A lower bound from an effective Hamiltonian: one C–C σ and one π bond of phenylacetylene with its C2–C1–H9 angle at 135°

Phenylacetylene (C₈H₆, SMILES C#Cc1ccccc1, with its heavy atoms numbered from the left), with its C2–C1–H9 angle set to 135°. Bond lengths in Å: C1–C2 1.20. We keep 4 electrons in 4 localized RHF/6-31G orbitals, and freeze the other 50. Filled in the mean field: 1 = σ(C1–C2), 2 = π(C1–C2). Empty: 3 = π*(C1–C2), 4 = σ*(C1–C2).
H = Σ h_pq E_pq + ½ Σ (pq|rs) (E_pq E_rs − δ_qr E_ps), where E_pq = a†_p↑ a_q↑ + a†_p↓ a_q↓. It is defined by these rounded integrals, in millihartree, with h_pq = h_qp and (pq|rs) = (qp|rs) = (rs|pq). Any others are small, and are set to zero.
h11 = −2778, h22 = −1883, h33 = −1529, h44 = −1108, h14 = 20, h23 = 28
(11|11) = 771, (11|22) = 535, (11|33) = 532, (11|44) = 714, (22|22) = 470, (22|33) = 475, (22|44) = 526, (33|33) = 505, (33|44) = 547, (44|44) = 715
(12|12) = 76, (13|13) = 29, (14|14) = 135, (23|23) = 134, (24|24) = 31, (34|34) = 47
(11|14) = −5, (11|23) = −7, (22|14) = −9, (22|23) = −14, (33|14) = 2, (33|23) = 2, (44|14) = 1
(12|13) = −1, (12|24) = −2, (12|34) = 55, (13|24) = 29, (13|34) = 1, (14|23) = 102

The aim is a lower bound on the lowest singlet level of one symmetry from a small matrix. The search is for the few configurations that have to be treated exactly. The exact low levels and their states were computed first, by diagonalization. No proof relies on them, but they were used to pose the problem, and help to choose the symmetry, where to start, which bounds to try or keep and when to stop. A ket such as |2ud0⟩ is the normalized, spin-adapted configuration with those occupations n1, n2, …, where u and d are single electrons that raise and lower the running spin by ½ (Condon–Shortley phases, creators in orbital order). Numbers are shown rounded, so 0.00 need not be exactly zero, and bounds are rounded outwards. Any number whose inputs aren't all shown comes from unrounded values, and a list of the lowest or largest may stop within a tie.

Setting up
Every term of H conserves the parity of n2 + n3. E₁ ≤ E₂ ≤ … are the levels of H on the 12 singlet configurations of 4 electrons with n2 + n3 even.
Measure energies from ⟨2200|H|2200⟩ = 2h11 + 2h22 + (11|11) + (22|22) + 4(11|22) − 2(12|12) = −2·2778 − 2·1883 + 771 + 470 + 4·535 − 2·76 = −6093. The mean field of |2200⟩, F_pq = h_pq + Σ_r n_r [(pq|rr) − ½(pr|rq)], has F11 = −1013, F22 = −419, F33 = 322 and F44 = 1206, with the rest at most 1 in size.
The lowest diagonal energies:
  |2200⟩ at 0
  ⟨2ud0|H|2ud0⟩ = F33 − F22 − (22|33) + 2(23|23) = 322 + 419 − 475 + 2·134 = 534 (π → π*)
  ⟨2020|H|2020⟩ = 2F33 − 2F22 + (22|22) + (33|33) − 4(22|33) + 2(23|23) = 2·322 + 2·419 + 470 + 505 − 4·475 + 2·134 = 825 (π² → π*²)
  |u20d⟩ at 1775

Round 1
Gershgorin's theorem, with positive weights w, comes from a square (w_g c_f ± w_f c_g)² in the amplitudes of each two coupled configurations. Outside a chosen model space, it puts H above the diagonal matrix G_f = H_ff − R_f/w_f, with R_f = Σ |H_fg| w_g over the others outside. If the model space has m configurations, then by min-max level m + 1 is at least the lowest row G_f.
Take |2200⟩ as the model space. To reach a target t, start at w = 1 and keep raising each weight to the first whole number above R_f/(H_ff − t).
Take the target t = 0.7 H_ff − 30, the best for the fold below of ten that were tried, each raised by bisection as far as limited weights allow. Three rows fall short, needing 502/190 = 2.6 for |2ud0⟩, 492/277.5 = 1.8 for |2020⟩ and 827/680 = 1.2 for |uudd⟩. The weights settle at 20 for |2ud0⟩; 10 for |2020⟩; 9 for |u20d⟩; 8 for |u02d⟩; 6 for |uudd⟩; 5 for |0ud2⟩; 4 for |udud⟩; 3 for |0220⟩ and |0022⟩; 2 for |2002⟩ and |0202⟩. For example:
  |2ud0⟩: 534 − (175·8 to |u02d⟩ + 149·9 to |u20d⟩ + 1008 to 5 others)/20 = 347
Solving numerically puts the best energy e for the fold below near −60. For comparison, first take e = 0.
Let i and j run over a model space, and on the span of the other configurations let H be at least a diagonal matrix with entries b_f > e. Completing the square in their amplitudes folds them into the effective Hamiltonian M_ij = H_ij − Σ_f H_if H_fj/(b_f − e) (Löwdin's partitioning). As H − e has no more negative eigenvalues than M − e, and M falls as e rises, level k is at least the lesser of e and M's k-th eigenvalue.
Fold into |2200⟩, with b_f = 0.7 H_ff − 30 and e = 0. The largest terms:
  |2020⟩: coupling 134; H_ff = 825, b_f − e = 547.5
  |uudd⟩: coupling 126; H_ff = 2165.5, b_f − e = 1486
  |udud⟩: coupling −131; H_ff = 2082.5, b_f − e = 1428
  |0202⟩: coupling 135; H_ff = 3338, b_f − e = 2307
Then:
  M11 = 0 − 134²/547.5 − 131²/1428 − 126²/1486 − … = −64.72
So E₁ ≥ −64.8. As e falls from 0, M rises at the rate Σ H_1f²/(b_f − e)² = 0.080 at first, so the two meet below −64.7/1.08 = −59, rounded up.
Fold into |2200⟩, with b_f = 0.7 H_ff − 30 and e = −60. The largest terms:
  |2020⟩: coupling 134; H_ff = 825, b_f − e = 607.5
  |uudd⟩: coupling 126; H_ff = 2165.5, b_f − e = 1546
  |udud⟩: coupling −131; H_ff = 2082.5, b_f − e = 1488
  |0202⟩: coupling 135; H_ff = 3338, b_f − e = 2367
Then:
  M11 = 0 − 134²/607.5 − 131²/1488 − 126²/1546 − … = −60.33
So E₁ ≥ −60.4.
A configuration with the coupling v to M's eigenvector costs the bound v²/(b_f − e), against a second-order estimate of v²/(H_ff − e). Moving it into the model space should save about the difference, but moving in a low configuration may instead raise every b_f.
Candidates:
  |2ud0⟩: H_ff = 534, v = 1.4, cost 0.005, estimate 0.003
  |2020⟩: H_ff = 825, v = 134, cost 30, estimate 20
  |u20d⟩: H_ff = 1775, v = −1.4, cost 0.002, estimate 0.001
  |udud⟩: H_ff = 2082.5, v = −131, cost 12, estimate 8.0
Moving in each one, with a new scan of the targets for each, but keeping equal weights where they do nearly as well:
  |2ud0⟩, with t = 0.7 H_ff + 60: E₁ ≥ −55.3
  |2020⟩, with equal weights: E₁ ≥ −44.9
  |u20d⟩, with t = 0.7 H_ff + 30: E₁ ≥ −56.8
  |udud⟩, with t = 360: E₁ ≥ −54.8

Round 2
Take |2200⟩ and |2020⟩ as the model space. Equal weights give:
  |2ud0⟩: 534 − (175 to |u02d⟩ + 149 to |u20d⟩ + 135 to |0ud2⟩ + 19.2 to 3 others) = 55.8
  |u20d⟩: 1775 − (175 to |0ud2⟩ + 149 to |2ud0⟩ + 134 to |u02d⟩ + 26 to 5 others) = 1291
The other eight rows are at least 1514. So E₃ ≥ 55.
Fold into |2200⟩ and |2020⟩, with b_f = G_f and e = −44.9. The largest terms:
  |2ud0⟩: couplings 1.4, 24; H_ff = 534, b_f − e = 101
  |uudd⟩: couplings 126, 177; H_ff = 2165.5, b_f − e = 1560
  |udud⟩: couplings −131, 8; H_ff = 2082.5, b_f − e = 1607
  |0202⟩: couplings 135, 0; H_ff = 3338, b_f − e = 2914
  |0022⟩: couplings 0, 135; H_ff = 4133, b_f − e = 3650
Then:
  M11 = 0 − 131²/1607 − 126²/1560 − 135²/2914 − … = −28.1
  M22 = 825 − 177²/1560 − 24²/101 − 135²/3650 − … = 789.5
  M12 = 134 − 126·177/1560 − 29·76/1706 − 31·47/2196 + … = 118.0
M's lower triangle:
  |2200⟩: −28.1
  |2020⟩: 118.0, 789.5
Its eigenvalues are −44.8 and 806.2. So E₁ ≥ −44.9.
The eigenvector for E₁ is (0.99, −0.14). Candidates:
  |2ud0⟩: H_ff = 534, v = −2.0, cost 0.038, estimate 0.007
  |u20d⟩: H_ff = 1775, v = −1.4, cost 0.001, estimate 0.001
  |uudd⟩: H_ff = 2165.5, v = 100.4, cost 6.5, estimate 4.6
  |udud⟩: H_ff = 2082.5, v = −130.8, cost 11, estimate 8.0
  |0202⟩: H_ff = 3338, v = 134, cost 6.1, estimate 5.3
Moving in each pair, with a new scan of the targets for each, but keeping equal weights where they do nearly as well:
  |2ud0⟩ and |u20d⟩, with t = 0.7 H_ff + 290: E₁ ≥ −43.32
  |2ud0⟩ and |uudd⟩, with t = 1710: E₁ ≥ −39.74
  |2ud0⟩ and |udud⟩, with t = 0.9 H_ff − 100: E₁ ≥ −40.36
  |2ud0⟩ and |0202⟩, with t = 0.6 H_ff + 540: E₁ ≥ −40.94
  |u20d⟩ and |uudd⟩, with equal weights: E₁ ≥ −39.97
  |u20d⟩ and |udud⟩, with equal weights: E₁ ≥ −40.69
  |u20d⟩ and |0202⟩, with t = 0.9 H_ff − 160: E₁ ≥ −41.44
  |uudd⟩ and |udud⟩, with equal weights: E₁ ≥ −39.05
  |uudd⟩ and |0202⟩, with equal weights: E₁ ≥ −39.56
  |udud⟩ and |0202⟩, with equal weights: E₁ ≥ −38.86

Round 3
Take |2200⟩, |2020⟩, |udud⟩ and |0202⟩ as the model space. Equal weights give:
  |2ud0⟩: 534 − (175 to |u02d⟩ + 149 to |u20d⟩ + 135 to |0ud2⟩ + 10 to 2 others) = 65
  |u20d⟩: 1775 − (175 to |0ud2⟩ + 149 to |2ud0⟩ + 134 to |u02d⟩ + 13 to 3 others) = 1304
The other six rows are at least 1789. So E₅ ≥ 65.
Fold into |2200⟩, |2020⟩, |udud⟩ and |0202⟩, with b_f = G_f and e = −38.86. The largest terms:
  |2ud0⟩: couplings 1.4, 24, −9.2, 0; H_ff = 534, b_f − e = 104
  |2002⟩: couplings 31, 47, 81, 76; H_ff = 2393, b_f − e = 2347
  |uudd⟩: couplings 126, 177, −181, 177; H_ff = 2165.5, b_f − e = 1911
  |u02d⟩: couplings 0, 25, −16, 0; H_ff = 2585, b_f − e = 2098
  |0220⟩: couplings 29, 76, 81, 47; H_ff = 1876, b_f − e = 1828
  |0022⟩: couplings 0, 135, −131, 134; H_ff = 4133, b_f − e = 3909
Then:
  M11 = 0 − 126²/1911 − 29²/1828 − 31²/2347 − … = −9.25
  M22 = 825 − 177²/1911 − 24²/104 − 135²/3909 − … = 794.03
  M33 = 2082.50 − 181²/1911 − 131²/3909 − 81²/1828 − … = 2053.61
  M44 = 3338 − 177²/1911 − 134²/3909 − 76²/2347 − … = 3313.25
  M24 = 0 − 177·177/1911 − 135·134/3909 − 76·47/1828 + … = −24.43
M's lower triangle:
  |2200⟩: −9.255
  |2020⟩: 120.16, 794.03
  |udud⟩: −121.26, 26.58, 2053.61
  |0202⟩: 121.57, −24.43, 24.59, 3313.25
Its eigenvalues are −38.86, 811.54, 2060.78 and 3318.17. So E₁ ≥ −38.86.

A trial state for E₁
Let ψ be the normalized lowest state in a trial space of selected configurations, with the mean μ (an upper bound), the residual r = (H − μ)ψ and the variance σ² = |r|². Select |2200⟩, |2020⟩, |udud⟩ and |0202⟩. Then μ = −34.59 and σ² = 8520. Here ψ = 0.99|2200⟩ − 0.15|2020⟩ + 0.06|udud⟩ − 0.04|0202⟩.
The largest |r| are 79 on |uudd⟩, 34 on |0022⟩ and 25 on |2002⟩. Add all above 30, which takes the trial space from four to six configurations. Then μ = −37.86 and σ² = 1320.

Result
So E₁ lies in [−38.86, −37.8], a window of 1.06. Diagonalization gives E₁ = −38.474 and E₂ = 500 (computed).

A second case: one C–C π bond and one C–H σ bond of phenylacetylene with its C2–C1–H9 angle at 155°

Phenylacetylene (C₈H₆, SMILES C#Cc1ccccc1, with its heavy atoms numbered from the left), with its C2–C1–H9 angle set to 155°. Bond lengths in Å: C1–C2 1.20; C1–H9 1.05. We keep 4 electrons in 4 localized RHF/6-31G orbitals, and freeze the other 50. Filled in the mean field: 1 = σ(C1–H9), 2 = π(C1–C2). Empty: 3 = π*(C1–C2), 4 = σ*(C1–H9).
Now H has these integrals:
h11 = −2162, h22 = −1601, h33 = −1246, h44 = −1185, h14 = −161, h23 = −214
(11|11) = 698, (11|22) = 377, (11|33) = 405, (11|44) = 662, (22|22) = 468, (22|33) = 478, (22|44) = 364, (33|33) = 512, (33|44) = 390, (44|44) = 684
(12|12) = 22, (13|13) = 34, (14|14) = 159, (23|23) = 135, (24|24) = 13, (34|34) = 21
(11|14) = 18, (11|23) = 122, (22|14) = 79, (22|23) = −3, (33|14) = 90, (33|23) = −9, (44|14) = −21, (44|23) = 115
(12|13) = 26, (12|24) = 15, (12|34) = 19, (13|24) = 18, (13|34) = 24, (14|23) = 36, (24|34) = 16

The aim is a lower bound on the lowest singlet level of one symmetry from a small matrix. The search is for the few configurations that have to be treated exactly. Again the exact levels and states were used to pose the problem, and help to choose the symmetry, where to start, which bounds to try or keep and when to stop.

Setting up
Every term of H conserves the parity of n2 + n3. E₁ ≤ E₂ ≤ … are the levels of H on the 12 singlet configurations of 4 electrons with n2 + n3 even.
Measure energies from ⟨2200|H|2200⟩ = 2h11 + 2h22 + (11|11) + (22|22) + 4(11|22) − 2(12|12) = −2·2162 − 2·1601 + 698 + 468 + 4·377 − 2·22 = −4896. The mean field of |2200⟩ has F11 = −732, F22 = −401, F33 = 351 and F44 = 695, with the rest at most 1 in size.
The lowest diagonal energies:
  |2200⟩ at 0
  ⟨2ud0|H|2ud0⟩ = F33 − F22 − (22|33) + 2(23|23) = 351 + 401 − 478 + 2·135 = 544 (π → π*)
  ⟨2020|H|2020⟩ = 2F33 − 2F22 + (22|22) + (33|33) − 4(22|33) + 2(23|23) = 2·351 + 2·401 + 468 + 512 − 4·478 + 2·135 = 842 (π² → π*²)
  ⟨u20d|H|u20d⟩ = F44 − F11 − (11|44) + 2(14|14) = 695 + 732 − 662 + 2·159 = 1083 (σ → σ*)
  |udud⟩ at 1250.5

Round 1
Take |2200⟩ as the model space. Equal weights give:
  |2ud0⟩: 544 − (159 to |0ud2⟩ + 54 to |u02d⟩ + 53 to |u20d⟩ + 83.1 to 5 others) = 194.9
  |2020⟩: 842 − (159 to |0022⟩ + 62.4 to |uudd⟩ + 22 to |0220⟩ + 48.5 to 4 others) = 550
The other nine rows are at least 714. So E₂ ≥ 194. Ten targets for unequal weights were also tried in the fold below, but gain little or nothing. Solving numerically puts the best energy e for the fold below near −50. For comparison, first take e = 0.
Fold into |2200⟩, with b_f = G_f and e = 0. The largest terms:
  |2020⟩: coupling 135; H_ff = 842, b_f − e = 550
  |uudd⟩: coupling 31; H_ff = 1505.5, b_f − e = 1017
  |udud⟩: coupling −54; H_ff = 1250.5, b_f − e = 875
  |0202⟩: coupling 159; H_ff = 1906, b_f − e = 1604
Then:
  M11 = 0 − 135²/550 − 159²/1604 − 54²/875 − … = −54.01
So E₁ ≥ −54.1. As e falls from 0, M rises at the rate Σ H_1f²/(b_f − e)² = 0.075 at first, so the two meet below −54/1.075 = −50.
Fold into |2200⟩, with b_f = G_f and e = −50. The largest terms:
  |2020⟩: coupling 135; H_ff = 842, b_f − e = 600
  |uudd⟩: coupling 31; H_ff = 1505.5, b_f − e = 1067
  |udud⟩: coupling −54; H_ff = 1250.5, b_f − e = 925
  |0202⟩: coupling 159; H_ff = 1906, b_f − e = 1654
Then:
  M11 = 0 − 135²/600 − 159²/1654 − 54²/925 − … = −50.52
So E₁ ≥ −50.6.
Candidates:
  |2ud0⟩: H_ff = 544, v = 1.4, cost 0.008, estimate 0.003
  |2020⟩: H_ff = 842, v = 135, cost 30, estimate 20
  |u20d⟩: H_ff = 1083, v = 0, cost 0, estimate 0
  |udud⟩: H_ff = 1250.5, v = −54, cost 3.2, estimate 2.2
  |0202⟩: H_ff = 1906, v = 159, cost 15, estimate 13
Moving in each pair, with a new scan of the targets for each, but keeping equal weights where they do nearly as well:
  |2ud0⟩ and |2020⟩, with equal weights: E₁ ≥ −40.47
  |2ud0⟩ and |u20d⟩, with t = 790: E₁ ≥ −42.05
  |2ud0⟩ and |udud⟩, with t = 800: E₁ ≥ −41.29
  |2ud0⟩ and |0202⟩, with t = 790: E₁ ≥ −39.40
  |2020⟩ and |u20d⟩, with equal weights: E₁ ≥ −40.03
  |2020⟩ and |udud⟩, with equal weights: E₁ ≥ −39.42
  |2020⟩ and |0202⟩, with equal weights: E₁ ≥ −38.25
  |u20d⟩ and |udud⟩, with t = 0.8 H_ff: E₁ ≥ −45.12
  |u20d⟩ and |0202⟩, with t = 0.7 H_ff + 70: E₁ ≥ −43.37
  |udud⟩ and |0202⟩, with t = 0.7 H_ff + 60: E₁ ≥ −42.88

Round 2
Take |2200⟩, |2020⟩ and |0202⟩ as the model space. Equal weights give:
  |2ud0⟩: 544 − (159 to |0ud2⟩ + 54 to |u02d⟩ + 53 to |u20d⟩ + 76 to 4 others) = 202
  |u20d⟩: 1083 − (135 to |u02d⟩ + 54 to |0ud2⟩ + 53 to |2ud0⟩ + 71 to 4 others) = 770
The other seven rows are at least 878. So E₄ ≥ 202.
Fold into |2200⟩, |2020⟩ and |0202⟩, with b_f = G_f and e = −38.25. The largest terms:
  |u20d⟩: couplings 0, 0, −55; H_ff = 1083, b_f − e = 808
  |uudd⟩: couplings 31, 62, 62; H_ff = 1505.5, b_f − e = 1180
  |udud⟩: couplings −54, 2, 2; H_ff = 1250.5, b_f − e = 917
  |0220⟩: couplings 34, 22, 21; H_ff = 1824, b_f − e = 1684
  |0022⟩: couplings 0, 159, 135; H_ff = 2748, b_f − e = 2605
Then:
  M11 = 0 − 54²/917 − 31²/1180 − 34²/1684 − … = −4.79
  M22 = 842 − 159²/2605 − 62²/1180 − 22²/1684 − … = 828.04
  M33 = 1906 − 135²/2605 − 55²/808 − 62²/1180 − … = 1891.39
  M23 = 0 − 159·135/2605 − 62·62/1180 − 22·21/1684 + … = −12.08
  M13 = 159 − 31·62/1180 − 34·21/1684 − 13·22/1753 + … = 156.88
M's lower triangle:
  |2200⟩: −4.794
  |2020⟩: 132.912, 828.037
  |0202⟩: 156.88, −12.08, 1891.39
Its eigenvalues are −38.25, 848.595 and 1904.28. So E₁ ≥ −38.25.
The eigenvector for E₁ is (0.99, −0.15, −0.08). Candidates:
  |2ud0⟩: H_ff = 544, v = 2.47, cost 0.025, estimate 0.0105
  |u20d⟩: H_ff = 1083, v = 4.5, cost 0.025, estimate 0.018
  |uudd⟩: H_ff = 1505.5, v = 16, cost 0.22, estimate 0.17
  |udud⟩: H_ff = 1250.5, v = −53.7, cost 3.1, estimate 2.2
  |0220⟩: H_ff = 1824, v = 28.4, cost 0.48, estimate 0.43
Moving in each pair, with a new scan of the targets for each, but keeping equal weights where they do nearly as well:
  |2ud0⟩ and |u20d⟩, with t = 1060: E₁ ≥ −37.74
  |2ud0⟩ and |uudd⟩, with equal weights: E₁ ≥ −37.40
  |2ud0⟩ and |udud⟩, with equal weights: E₁ ≥ −37.22
  |2ud0⟩ and |0220⟩, with t = 990: E₁ ≥ −37.75
  |u20d⟩ and |uudd⟩, with equal weights: E₁ ≥ −37.41
  |u20d⟩ and |udud⟩, with equal weights: E₁ ≥ −37.22
  |u20d⟩ and |0220⟩, with t = 0.9 H_ff − 140: E₁ ≥ −37.96
  |uudd⟩ and |udud⟩, with equal weights: E₁ ≥ −37.23
  |uudd⟩ and |0220⟩, with equal weights: E₁ ≥ −37.41
  |udud⟩ and |0220⟩, with equal weights: E₁ ≥ −37.21

Round 3
Take |2200⟩, |2020⟩, |0202⟩, |udud⟩ and |0220⟩ as the model space. Equal weights give:
  |2ud0⟩: 544 − (159 to |0ud2⟩ + 54 to |u02d⟩ + 53 to |u20d⟩ + 25.1 to 2 others) = 252.9
  |u20d⟩: 1083 − (135 to |u02d⟩ + 54 to |0ud2⟩ + 53 to |2ud0⟩ + 26 to 2 others) = 815
The other five rows are at least 1386. So E₆ ≥ 252.
Fold into |2200⟩, |2020⟩, |0202⟩, |udud⟩ and |0220⟩, with b_f = G_f and e = −37.21. The largest terms:
  |2ud0⟩: couplings 1.4, −7.1, 0, −14, −37; H_ff = 544, b_f − e = 290
  |2002⟩: couplings 13, 21, 22, 20, 0; H_ff = 1914, b_f − e = 1771
  |u20d⟩: couplings 0, 0, −55, 11, 34; H_ff = 1083, b_f − e = 852
  |uudd⟩: couplings 31, 62, 62, −214, −31; H_ff = 1505.5, b_f − e = 1424
  |0ud2⟩: couplings 0, 0, −4.2, 33, −23; H_ff = 2450, b_f − e = 2137
  |0022⟩: couplings 0, 159, 135, −54, 13; H_ff = 2748, b_f − e = 2671
Then:
  M11 = 0 − 31²/1424 − 13²/1771 − 1.4²/290 = −0.78
  M22 = 842 − 159²/2671 − 62²/1424 − 21²/1771 − … = 829.18
  M33 = 1906 − 135²/2671 − 55²/852 − 62²/1424 − … = 1892.59
  M44 = 1250.50 − 214²/1424 − 54²/2671 − 14²/290 − … = 1215.70
  M34 = 2 + 62·214/1424 + 135·54/2671 + 55·11/852 + … = 14.64
M's lower triangle:
  |2200⟩: −0.78
  |2020⟩: 133.52, 829.175
  |0202⟩: 157.47, −11.03, 1892.594
  |udud⟩: −49.39, 14.06, 14.64, 1215.696
  |0220⟩: 34.86, 21.46, 23.86, 13.75, 1816.73
Its eigenvalues are −37.20, 849.15, 1217.53, 1810.60 and 1913.33. So E₁ ≥ −37.21.

A trial state for E₁
Select |2200⟩, |2020⟩, |0202⟩, |udud⟩ and |0220⟩. Then μ = −36.5 and σ² = 1570. Here ψ = 0.98|2200⟩ − 0.15|2020⟩ − 0.08|0202⟩ + 0.04|udud⟩ − 0.02|0220⟩.
The largest |r| are 37 on |0022⟩, 8.7 on |2002⟩ and 7.8 on |uudd⟩. Add all above 30, which takes the trial space from five to six configurations. Then μ = −37.0 and σ² = 189.

Result
So E₁ lies in [−37.21, −37], a window of 0.21. Diagonalization gives E₁ = −37.1689 and E₂ = 524 (computed).